Local energies of the spin-1 XY bond-alternating chain with single-ion anisotropy

Each cell n ∈ ℤ has spins aₙ and bₙ of length 1 (ħ = 1), and

H = Σₙ [aˣₙbˣₙ + 0.25 aʸₙbʸₙ + 0.5 bˣₙaˣₙ₊₁ + 0.125 bʸₙaʸₙ₊₁ + 2 [(aᶻₙ)² + (bᶻₙ)²]].

Bound the ground-state energy per cell, e, by Barta's inequality with Jastrow functions.

Bounds are rounded outwards (lower ones down, upper ones and ⟨H⟩ up), but values after ≈ are rounded to the nearest. Gaps come from the printed bounds.

Turning every aₙ by π about z leaves no positive off-diagonal element. The ground state is then nonnegative, so for any ψ > 0, e is an average of the local energy Hψ/ψ per cell over configurations, and at least its minimum. For spins of length s and z component m, put ψ = φ Π √binomial(2s, s + m). A step from m to m ± 1 then contributes s ∓ m in place of a square root. A pattern lists the sites in the order a₁, b₁, a₂, … and repeats. In patterns, +, 0 and − are m = 1, 0 and −1.

For φ = 1 the local energy is 2.875 on ++, 0.5 on +0, 2.125 on +−, −1.5 on 00, −0.5 on +000 and 0.375 on +−00, and a search of all patterns finds nothing lower than −1.5.

For φ = Πₙ u^((aᶻₙ)² + (bᶻₙ)²), lowering aᶻₙ and lowering bᶻₙ multiplies φ by u^(−2aᶻₙ − 2bᶻₙ + 2); lowering aᶻₙ and raising bᶻₙ, by u^(−2aᶻₙ + 2bᶻₙ + 2); lowering bᶻₙ and lowering aᶻₙ₊₁, by u^(−2bᶻₙ − 2aᶻₙ₊₁ + 2); lowering bᶻₙ and raising aᶻₙ₊₁, by u^(−2bᶻₙ + 2aᶻₙ₊₁ + 2) (with the values before the move).

pattern | local energy | at u = 2/3
++ | 4 − 1.125u⁻² | 1.4688
+0 | 0.5 | 0.5000
+− | 4 − 1.875u⁻² | −0.2188
00 | −1.5u² | −0.6667
+−00 | 1.5 − 0.625u⁻² − 0.5u² | −0.1285

Each piece of the local energy depends on at most two consecutive spins, so a configuration is a path through overlapping words, and the lowest is a cycle. The table shows a few, including the lowest from a search of them all, the pattern 00, so e ≥ −2/3 ≈ −0.6667.

For φ = Πₙ u^((aᶻₙ)² + (bᶻₙ)²) v^(aᶻₙbᶻₙ) w^(bᶻₙaᶻₙ₊₁), lowering aᶻₙ and lowering bᶻₙ multiplies φ by u^(−2aᶻₙ − 2bᶻₙ + 2) v^(−aᶻₙ − bᶻₙ + 1) w^(−bᶻₙ₋₁ − aᶻₙ₊₁); lowering aᶻₙ and raising bᶻₙ, by u^(−2aᶻₙ + 2bᶻₙ + 2) v^(aᶻₙ − bᶻₙ − 1) w^(−bᶻₙ₋₁ + aᶻₙ₊₁); lowering bᶻₙ and lowering aᶻₙ₊₁, by u^(−2bᶻₙ − 2aᶻₙ₊₁ + 2) v^(−aᶻₙ − bᶻₙ₊₁) w^(−bᶻₙ − aᶻₙ₊₁ + 1); lowering bᶻₙ and raising aᶻₙ₊₁, by u^(−2bᶻₙ + 2aᶻₙ₊₁ + 2) v^(−aᶻₙ + bᶻₙ₊₁) w^(bᶻₙ − aᶻₙ₊₁ − 1).

pattern | local energy | at u = 7/12, v = 9/10, w = 24/25
++ | 4 − 0.375u⁻²v⁻²w⁻¹ − 0.75u⁻²v⁻¹w⁻² | −0.0745
+0 | 2 − 0.1875v⁻¹ − 0.375w⁻¹ − 0.625w − 0.3125v | 0.5198
+− | 4 − 1.25u⁻²vw² − 0.625u⁻²v²w | −0.4752
00 | −0.625u²v⁻¹ − 0.3125u²w⁻¹ − 0.1875u²w − 0.375u²v | −0.5232
++−− | 4 − 0.625u⁻²v⁻²w − 0.75u⁻²v⁻¹w² | −0.4339
+−−+ | 4 − 1.25u⁻²vw⁻² − 0.375u⁻²v²w⁻¹ | −0.5172

With words of four spins, the search finds no cycle below the pattern 00, so e ≥ −0.5232.

A matrix-product state of bond dimension 32 gives e ≤ −0.329. Each row below optimizes one factor for every product of z components of its type and of even degree. Distances count places in the order above. The factors printed above were simplified, so a row of the same type can do better. A gap is the distance to −0.329 as a fraction of that bound's depth below the infinite-temperature energy of 8/3.

products | factors | e ≥ | gap | some lowest patterns | ⟨H⟩ in ψ | time
one site | 2 | −0.611 | 9.4% | 00, −+ | −0.076 | 0.01 s
pairs, distance ≤ 1 | 4 | −0.519 | 6.3% | +−, 00, −+ | −0.131 | 0.01 s
pairs, distance ≤ 2 | 6 | −0.512 | 6.1% | ++, +−, 00 | −0.135 | 0.02 s
pairs, distance ≤ 3 | 8 | −0.511 | 6.1% | ++, +−, 00 | −0.135 | 0.1 s
degree ≤ 4, distance ≤ 1 | 6 | −0.394 | 2.2% | ++, 00, +−00 | −0.220 | 0.02 s
degree ≤ 4, distance ≤ 2 | 16 | −0.383 | 1.8% | 00, +−00, 0+−0 | −0.231 | 0.04 s

So local energies and that state give −0.383 ≤ e ≤ −0.329. The lower bound comes from the optimized factors of the row “degree ≤ 4, distance ≤ 2”, by a separate certificate that is not printed. For comparison, locally translation-invariant density matrices on five spins give e ≥ −0.341 (0.4 s), a gap of 0.012, which is 4.5 times narrower than the 0.054 of local energies. Altogether, with those density matrices, −0.341 ≤ e ≤ −0.329.